A renormalized lower bound for a spin-½ chain with XYY, XZX, YY and Z terms

Each site n ∈ ℤ has a spin ½, with Pauli matrices Xₙ, Yₙ, Zₙ, and

H = Σₙ [−XₙYₙ₊₁Yₙ₊₂ − 0.75 (XₙZₙ₊₁Xₙ₊₂ + YₙYₙ₊₁) − 0.5 Zₙ].

Bound the ground-state energy per site, e, by consistent marginals that a matrix-product tensor compresses.

Bounds are rounded outwards (lower ones down, upper ones up). Gaps come from the printed numbers.

Take the matrix-product state with A(↑) = [[5, −1], [1, −1]] and A(↓) = [[3, 3], [−3, 2]]. On the entries 11, 12, 22 of a symmetric M, its transfer map M → ΣAMAᵀ is [[34, 8, 10], [−4, −9, 7], [10, −14, 5]], with leading eigenvalue 36.99. Contracting with the left and right fixed points [[0.753, 0.028], [0.028, 0.247]] and [[0.753, −0.028], [−0.028, 0.247]] (shown rounded) gives ⟨XₙYₙ₊₁Yₙ₊₂⟩ = 0.44109, ⟨XₙZₙ₊₁Xₙ₊₂⟩ = 0.71097, ⟨YₙYₙ₊₁⟩ = 0.43565 and ⟨Zₙ⟩ = 0.29959, so e ≤ −1.4508. Bond dimension χ = 32 gives e ≤ −1.47252. The best product state found has −1.04958, which puts the correlation energy at about 0.42294. Gaps to −1.47252, in brackets below, are fractions of that.

Minimizing the energy over density matrices of a window whose left and right marginals agree gives e ≥ −1.745 on 3 sites (64%), −1.510 on 4 (8.9%), −1.487 on 5 (3.4%), −1.487 on 6 (3.4%) and −1.4740 on 7 (0.35%), the last in 2 s.

Beyond six sites, keep only ω = (1⊗W⊗1)ρ(1⊗W⊗1)ᵀ, of side 4χ², where W sends the inner spins to the product of their matrices: ↑↑ → [[24, −4], [4, 0]], ↑↓ → [[18, 13], [6, 1]], ↓↑ → [[18, −6], [−13, 1]], ↓↓ → [[0, 15], [−15, −5]], and so on. If R and L multiply in one more spin's matrix on the right and on the left, the next length's ω′ ⪰ 0 has tr_right ω′ = (1⊗R)ω(1⊗R)ᵀ and tr_left ω′ = (L⊗1)ω(L⊗1)ᵀ. The true state meets all these conditions whatever the tensor, so each entry below is a lower bound on e. A column ends when it stalls, closes the gap or grows costly.

sites | side of ρ | the tensor above | a χ = 3 tensor with energy −1.4698 | a χ = 4 tensor with energy −1.47195
8 | 256 | −1.4746 (0.49%), 0.2 s | −1.4741 (0.37%), 0.6 s | −1.4740 (0.35%), 4 s
12 | 4096 | −1.4743 (0.42%), 0.3 s | −1.47338 (0.20%), 1 s | −1.47281 (0.069%), 13 s
16 | 65536 | −1.4743 (0.42%), 0.4 s | −1.47334 (0.19%), 2 s | −1.47269 (0.040%), 24 s
24 | 2²⁴ | not run | −1.47334 (0.19%), 5 s | −1.47268 (0.038%), 64 s

Compression leaves a gap of 0.00016 at best in this table, 9.3 times smaller than the 0.00148 of seven full sites. A random χ = 2 tensor gives −1.4791 (1.6%) on 12 sites. Altogether −1.47268 ≤ e ≤ −1.47252. The lower bound comes from the table's entry for 24 sites and χ = 4, and the upper from the state with χ = 32, by separate certificates that are not printed.

uncertified mean | optimum on 24 sites, χ = 4 | a trial state of large χ
XₙYₙ₊₁Yₙ₊₂ | 0.4432 | 0.4430
XₙZₙ₊₁Xₙ₊₂ | 0.7059 | 0.7060
YₙYₙ₊₁ | 0.4795 | 0.4791
Zₙ | 0.2809 | 0.2813